Weighted clusters for the spin-1/2 Heisenberg model on the triangle-decorated honeycomb lattice, J = (1, 0.5)

Spins 1/2 sit on the infinite honeycomb lattice with an extra site joined to both ends of every bond. Its 2D cell has five sites (A1, A2, B1 to B3), and A2(−1,0) is A2 shifted by (−1,0) cells. Each cell's nine bonds form two symmetry classes:
class 1, J₁ = 1: A1–A2, A1–A2(−1,0), A1–A2(0,−1) (original bonds, making a connected net)
class 2, J₂ = 0.5: A1–B1(0,−1), A1–B2, A1–B3(−1,0), A2–B1, A2–B2, A2–B3 (making a connected net)
H = Σ J Sᵢ·Sⱼ counts each bond once, with ħ = 1. Bound the ground-state energy per site, e.

Bounds are rounded outwards (lower ones down, upper ones up). Unless stated otherwise, gaps and percentages come from the printed numbers.

Let c₁, c₂ be the means of ⟨S·S⟩ over each class. Then e = 0.6 c₁ + 0.6 c₂. Adding angular momenta shows 3c₁ ≥ −5/4 on a three-arm star (A1, A2, A2(−1,0), A2(0,−1)) and c₁ + 2c₂ ≥ −3/4 on a triangle (A1, A2, B2). Multiplying by 0.1 and 0.3 and summing gives e ≥ −0.3500.

Any state bounds e from above. These repeat a unit along the given cell vectors, perhaps with commuting or disjoint gates on top, so that interval arithmetic can evaluate them on the infinite lattice.
optimized unit | repeated by | e ≤
five unentangled spins | (1,0) (0,1) | −0.1687
five spins with 9 commuting gates exp(−iθSᶻSᶻ), one a bond, in local axes | (1,0) (0,1) | −0.2310
one 15-site cluster | (1,1) (1,−2) | −0.2294
one 15-site cluster joined by three 4-site gates | (1,1) (1,−2) | −0.2430

For Anderson's cluster bound, spread one cell's total couplings, 3 for c₁ and 3 for c₂, over the matching terms in a cluster, to make an operator W. Averaged over its symmetry copies, ⟨W⟩ = 5e in the ground state, so e ≥ λ/5 for its lowest eigenvalue λ. The weights can be tuned, and other terms added with weights that cancel over equivalent places, since neither changes that average. These are six of 44 clusters tried with tuned weights, each the best trade-off of bound and simplicity in its size range, except IV, picked as a weaker contrast:
I, a class-2 bond with three of its five neighbours: A1, B1(0,−1), A2(0,−1), A2, A2(−1,0)
II, A1 with its six neighbours: A1, B2, B1(0,−1), B3(−1,0), A2, A2(−1,0), A2(0,−1)
III, B1 with its two neighbours and eight further sites: B1, A2, A1(0,1), B2, B3, B2(0,1), B3(−1,1), A1, A1(1,0), A2(0,1), A2(−1,1)
IV, a class-1 hexagon with six of its 18 neighbours: A1, A2, A1(1,0), A2(1,−1), A1(1,−1), A2(0,−1), B2, B3, B1(0,−1), B3(0,−1), B1(1,−1), B2(1,−1)
V, a class-2 bond with its five neighbours and six further sites: A1, B1(0,−1), A2(0,−1), B2, B3(−1,0), A2, A2(−1,0), B2(0,−1), B3(0,−1), A1(0,−1), A1(1,−1), B1, B1(−1,0)
VI, B1 with its two neighbours and twelve further sites: B1, A2, A1(0,1), B2, B3, B2(0,1), B3(−1,1), A1, A1(1,0), A2(0,1), A2(−1,1), A2(1,0), A2(−1,0), A1(1,1), A1(−1,1)

The table has certified lower bounds on e, with the number of free weights in brackets. The gap is from a row's best bound to the best trial state's energy, relative to that energy's magnitude, 0.2430.
cluster | sites | bonds by class | equal weights | tuned weights | added pair terms | added four-site terms | gap | seconds
I | 5 | 3+2 | −0.4312 | −0.3187 (2) | −0.3144 (3) | −0.3144 (4) | 29% | <0.1
II | 7 | 3+6 | −0.3347 | −0.2812 (1) | none free | none free | 16% | <0.1
III | 11 | 5+10 | −0.3174 | −0.2773 (3) | −0.2763 (7) | −0.2741 (42) | 13% | 2
IV | 12 | 6+12 | −0.3039 | none free | none free | none free | 25% | 0.1
V | 13 | 5+12 | −0.3316 | −0.2772 (8) | −0.2763 (27) | not run | 14% | 3
VI | 15 | 11+10 | −0.3558 | −0.2742 (5) | −0.2719 (17) | not run | 12% | 10
On VI, tuned weights close 72% of the gap from −0.3558 and added pair terms 2.0%. The 11 sites of III beat the 12 of IV by 0.0298.

Number the sites of VI from 1 to 15. Each row's terms share its weight evenly.
for | terms | equal weight | mean in a ground state of that W | tuned weight
c₁ | 2–3 | 3/11 | −0.060 | 0.947
c₁ | 2–8, 2–9, 3–10, 3–11 | 12/11 | 0.042 | 1.916
c₁ | 8–13, 9–12, 10–14, 11–15 | 12/11 | −0.483 | 0.132
c₁ | 12–14, 13–15 | 6/11 | −0.414 | 0.005
c₂ | 1–2, 1–3 | 0.6 | −0.300 | 0.983
c₂ | 2–4, 2–5, 3–6, 3–7 | 1.2 | −0.334 | 1.272
c₂ | 4–8, 5–9, 6–10, 7–11 | 1.2 | −0.395 | 0.745
Equal weights let c₁ be −0.483 on 8–13 but 0.042 on the equivalent 2–8. Tuning gives these two terms the weights 0.033 and 0.48, and both means become −0.339 in a mixture of the tuned W's lowest states. For total Sᶻ = 1/2, 3/2, 5/2, 7/2, 9/2, W's lowest levels are −1.3708, −1.3695, −1.3618, −1.3512, −1.3094, and no other sector goes below the least of them. With these rounded weights, interval Cholesky factorization proves W ≥ −1.3709, so e ≥ −0.2742.

That optimum still tells apart operators that the lattice makes equivalent. Added terms equalize the sets (a), (b) and (c) in turn, each the best of up to four tried, using seven of the twelve further free weights.
set | added terms | mean just before its turn | weight
(a) | S·S on 2–14, 2–15, 3–12, 3–13 | −0.074 | 0.06
(a) | S·S on 8–11, 9–10 | −0.197 | −0.06
(b) | S·S on 1–8, 1–9, 1–10, 1–11 | 0.088 | −0.06
(b) | S·S on 2–6, 2–7, 3–4, 3–5 | 0.098 | 0.09
(b) | S·S on 4–9, 5–8, 6–11, 7–10 | 0.038 | 0.05
(b) | S·S on 4–13, 5–12, 6–14, 7–15 | 0.026 | −0.08
(c) | S·S on 2–10, 2–11, 3–8, 3–9 | 0.138 | 0.04
(c) | S·S on 2–12, 2–13, 3–14, 3–15 | 0.129 | −0.11
(c) | S·S on 8–9, 10–11 | 0.159 | 0.13
(c) | S·S on 8–15, 9–14, 10–12, 11–13 | 0.117 | −0.06
The seven earlier weights are now 0.99, 1.92, 0.08, 0.01, 1.01, 1.33, 0.66. With this rounding, W ≥ −1.3611, so e ≥ −0.2723, a gain of 0.0019. With unrounded weights, the three steps bring 43%, 30% and 27% of the gain. The table's −0.2719 comes from a separate certificate, with all 17 free weights tuned to seven decimals.

The best lower bound is the table's entry for VI with added pair terms, whose certificate isn't printed. So −0.2719 ≤ e ≤ −0.2430, which is 0.0743 to 0.1032 below the unentangled state's −0.1687. Diagonalizing 20 sites with periods (2,−2) (1,1) gives an uncertified −0.2654.
uncertified mean | optimum of cluster VI | best trial state | difference × coefficient in e
c₁ | −0.3308 | −0.2870 | 0.0263
c₂ | −0.1223 | −0.1180 | 0.0026
The last column adds up to 0.0289, which is cluster VI's gap.

Retuning cluster V, without added terms, at other values of J₂ gives these bounds, beside its uncertified means:
J₂ | e ≥ | c₁ | c₂
−0.1 | −0.2509 | −0.42 | 0.01
0.1 | −0.2510 | −0.42 | −0.02
0.3 | −0.2590 | −0.40 | −0.05
0.7 | −0.3101 | −0.27 | −0.17
0.9 | −0.3702 | −0.06 | −0.31
1.3 | −0.5396 | 0.08 | −0.38
Used as a trial state at another J₂, the original ground state has energy e + (1.2 c₂)(J₂ − 0.5), which can't be below that row's bound. Since e ≤ −0.2430, J₂ = 0.9 gives c₂ ≥ (−0.3702 + 0.2430)/0.48 ≥ −0.265 and J₂ = −0.1 gives c₂ ≤ (−0.2509 + 0.2430)/(−0.72) ≤ 0.011.